The ³F terms of f⁴ with a reversed quadrupole force: a test of Hund's first rule by pair counting

Four electrons occupy the 14 states of one l = 3 shell, without spin–orbit coupling. They interact with the Slater–Condon parameters F₂ = −10, F₄ = 9 and F₆ = 1 (F₂ = F²/225, F₄ = F⁴/1089, F₆ = F⁶/7361.64, and F⁰ is dropped). Bound E, the lowest of the four ³F terms, and compare it with the term that Hund's rules pick.

Bounds are rounded outwards (lower ones down, upper ones up). Gaps and percentages come from the printed numbers.

H = Σ V_λ n_λ, where n_λ counts the pairs of orbital angular momentum λ, and the V_λ for λ = 0, 1, … are
¹S: 60 F₂ + 198 F₄ + 1716 F₆ = 2898
³P: 45 F₂ + 33 F₄ − 1287 F₆ = −1440
¹D: 19 F₂ − 99 F₄ + 715 F₆ = −366
³F: −10 F₂ − 33 F₄ − 286 F₆ = −483
¹G: −30 F₂ + 97 F₄ + 78 F₆ = 1251
³H: −25 F₂ − 51 F₄ − 13 F₆ = −222
¹I: 25 F₂ + 9 F₄ + F₆ = −168
Hund's term ⁵I occurs once and contains the determinant with m = 3, 2, 1, 0 up. That has n₁ = 3/7, n₃ = 5/3 and n₅ = 82/21, so E(⁵I) = −2289.

Minimizing ⟨H⟩ over mean n_λ ≥ 0, under conditions that every state obeys, bounds E from below. Of the 6 pairs, spin 1 makes Y = n₁ + n₃ + n₅ = S(S + 1)/2 + 3·4·2/8 = 4 triplets. L = 3 fixes X = 2 n₁ + 6 n₂ + 12 n₃ + 20 n₄ + 30 n₅ + 42 n₆ at 12 + 4·2·12 = 108. So E ≥ −5400, at n₁ = 24/7, n₅ = 4/7 and n₆ = 2. The squares of the charge and spin multipoles of rank k ≤ 6 can't be negative: G_k = 4 + 2 Σ R_k n_λ ≥ 0 and G′_k = 12 + 2 (Σ_(λ odd) − 3 Σ_(λ even)) R_k n_λ ≥ 0, with the 6j symbol R_k = 7(−1)^λ{3 3 λ; 3 3 k}. With v particles unpaired (the seniority), the quasi-spin Casimir gives n₀ = (4 − v)(12 − v)/28. The levels divide into 1 with v = 2 and 3 with v = 4, so n₀ ≤ 5/7.

Each step imposes the violated condition that raises the bound most. Bounds come from the unrounded minima.
1. G₆ = 4 + (1716 n₀ − 1287 n₁ + 715 n₂ − 286 n₃ + 78 n₄ − 13 n₅ + n₆)/858 is −1.15 there. Imposing G₆ ≥ 0 gives E ≥ −4827, at n₁ ≈ 2.89, n₂ ≈ 0.419, n₅ ≈ 1.11 and n₆ ≈ 1.58. In its place, G′₁ (which was −3.0) would give −5058.
Now all 12 hold. The linear program's multipliers give a certificate, in which no term after the first is negative in this sector. Using Σ n_λ = 6,
H = −236499/49 + 2784 n₀ + (1431/7) n₃ + 1749 n₄ + (24453/49) G₆ + (1110/7) (Y − 4) + (477/28) (X − 108) ≥ −236499/49.

The best ³F vector in 20 determinants, with n_λ ≈ 0.03, 0.71, 1.43, 1.24, 0.04, 2.05, 0.50, gives E ≤ −2544. Its excess of 2283 over −4827 comes from the certificate's terms (multiplier times value in the unrounded state), led by (24453/49)·3.74 for G₆ (82%), (1431/7)·1.24 for n₃ (11%), 2784·0.0314 for n₀ (4%) and 1749·0.0412 for n₄ (3%). The linear program (2 ms) leaves a gap of 895% of 255, that vector's distance to ⁵I. For O cubic in the fermion operators, O†O + OO† ≥ 0 has no three-body part. These T1 and T2 conditions (80 ms) raise the bound to −4314 (gap 694%).
So −2025 ≤ E − E(⁵I) ≤ −255, with the lower bound from the run with T1 and T2, whose own certificate isn't printed. The trial state proves that ⁵I isn't the ground term.

Lower and upper bounds on the lowest term of each of these types, measured from ⁵I:
term | how many | linear program | + T1, T2 | at most
³P | 3 | −2708 | −2239 | −1275
³D | 2 | −2640 | −2166 | −1147
³F | 4 | −2538 | −2025 | −255
³G | 3 | −2402 | −1800 | −396
³H | 4 | −2157 | −1509 | −769
³I | 2 | −1749 | −1152 | −338
³K | 2 | −1197 | −726 | 168
³L | 1 | −501 | −178 | 1729
³M | 1 | 282 | 812 | 1279